Ground state of 20 particles with the Yukawa repulsion exp(−3r)/r in a 2D harmonic trap

20 identical classical particles move in 2 dimensions, each with the energy U = ρ²/2 at distance ρ from the centre. Each of the 190 pairs adds v = exp(−3r)/r, with r the straight-line distance. Enclose the lowest energy E₀ over all configurations.

Bounds are rounded outwards (lower ones down, upper ones up). Gaps come from the printed bounds.

The tangent in r² at r = 1.28 gives v ≥ 0.057428 − 0.024803r² (rounded outwards). As Σ_pairs r² ≤ 20 Σρ², each particle is left with U − 0.49606ρ² ≥ 0, and E₀ ≥ 10.9. A regular 20-gon at ρ = 1.38 has the distances 0.432, 0.853, 1.253, 1.622, 1.952, 2.233, 2.459, 2.625, 2.726, 2.76. Unrounded, they give v = 0.634, 0.0908, 0.0186, 0.00474, 0.00147, 0.000552, 0.000254, 0.000145, 0.000103, 9.19×10⁻⁵, with U = 0.9522, so E₀ ≤ 34.1.

The best of 600 numerical descents (one mirror line), with its particles grouped by ρ, and with distances and energies from the unrounded positions:
particles | ρ | azimuths φ (°) | nearest r | ΣU | Σv within
1 | 4×10⁻⁵ | – | 0.717 | 8×10⁻¹⁰ | 0
7 | 0.72 to 0.73 | 26 77 128 180 232 283 334 | 0.62 to 0.63 | 1.8397 | 1.9629
12 | 1.36 to 1.46 | 0 30 60 90 120 150 180 210 240 270 300 330 | 0.72 to 0.73 | 11.9049 | 1.9730
Pairs between rows add 1.0974 (1 with 2), 0.1257 (1 with 3), 2.9591 (2 with 3). The total, verified and rounded up, gives E₀ ≤ 21.863.

Let K(x, x′) = Σ_m K_m(ρ, ρ′) cos m(φ − φ′). If each K_m is a positive semidefinite form in a few functions of ρ, then Σ_ij K, with i = j included, is a sum of squares. Subtracting it and sharing the one-body terms among the pairs gives E₀ ≥ 190 min [v − 2K(x, x′) + W(x) + W(x′)] with W = [U − K(x, x)]/19. With functions adapted to the trial configuration above, a semidefinite program picks K at sampled positions, and the minimum is then bounded rigorously on small cells, and far out by the growth of U. Its dual, the relaxed optimum, is a pair distribution that no configuration need have. The table gives its (uncertified) particle count and mean ρ in zones cut midway between the rows above. Gaps are relative to 20a|v′(a)| = 9.98, with a = 0.724 the median nearest distance.
functions for m = 0, 1, … | relaxed optimum | lower bound | gap | seconds
3 2 1 1 1 | 0.34 at 0.15, 15.67 at 0.79, 3.99 at 1.52 | 15.26 | 66% | 5.4
4 3 2 2 1 1 1 | 1.4 at 0.06, 4.24 at 0.64, 14.36 at 1.21 | 18.98 | 29% | 4.9
6 4 4 3 3 2 2 1 1 1 | 1.1 at 0.15, 7.84 at 0.75, 11.06 at 1.4 | 21.373 | 4.9% | 7.5
7 6 5 5 4 4 4 3 3 2 2 2 1 1 1 | 1.6 at 0.24, 7.08 at 0.77, 11.32 at 1.42 | 21.768 | 0.95% | 13
10 8 8 7 7 6 6 5 5 4 4 4 3 3 2 2 2 2 1 1 1 | 1.28 at 0.15, 7.06 at 0.75, 11.66 at 1.42 | 21.817 | 0.46% | 28

A harmonic costs nothing on a thin ring where its own sum vanishes. On the trial's largest row, the unrounded angles give Σ_ij cos m(φ − φ′) = 2×10⁻⁶, 0.002, 4×10⁻⁷, 0, 0.03, 6×10⁻⁸, 0.05, 2×10⁻⁶, 2×10⁻⁵, 0.04, 0.0002, 143.57, 0.0003, 0.09 for m = 1 to 14. Of the best kernel's gap of 0.046 (with shares from unrounded values), 13% is the trial's Σ_ij K, led by m = 5 (5%) and m = 0 (3%). Passing from sampled positions to whole cells loses 61%, and the rest is pairs above the minimum.

The number n of particles with ρ < 0.375 is 1 in the trial and 1.28 in the best kernel's relaxed optimum. Once n is fixed, pairs with two, one or no particles there can have separate minima. For n = 1 a new kernel gives 19 × 0.114803 + 171 × 0.114894 ≥ 21.828. One more kernel is made for n = 0 and one for n = 2 to 20 together (101 s in all), and each n takes the best bound from any kernel, the earlier ones included:
n | E, at least
0 | 21.891
1 | 21.828
2 | 21.841
3 | 21.885
4 to 20 | 21.938
Bounds above 21.863 rule out all but n = 1 and 2 for a ground state. In all, 21.828 ≤ E₀ ≤ 21.863, a gap of 0.35% against the tangent's 110%.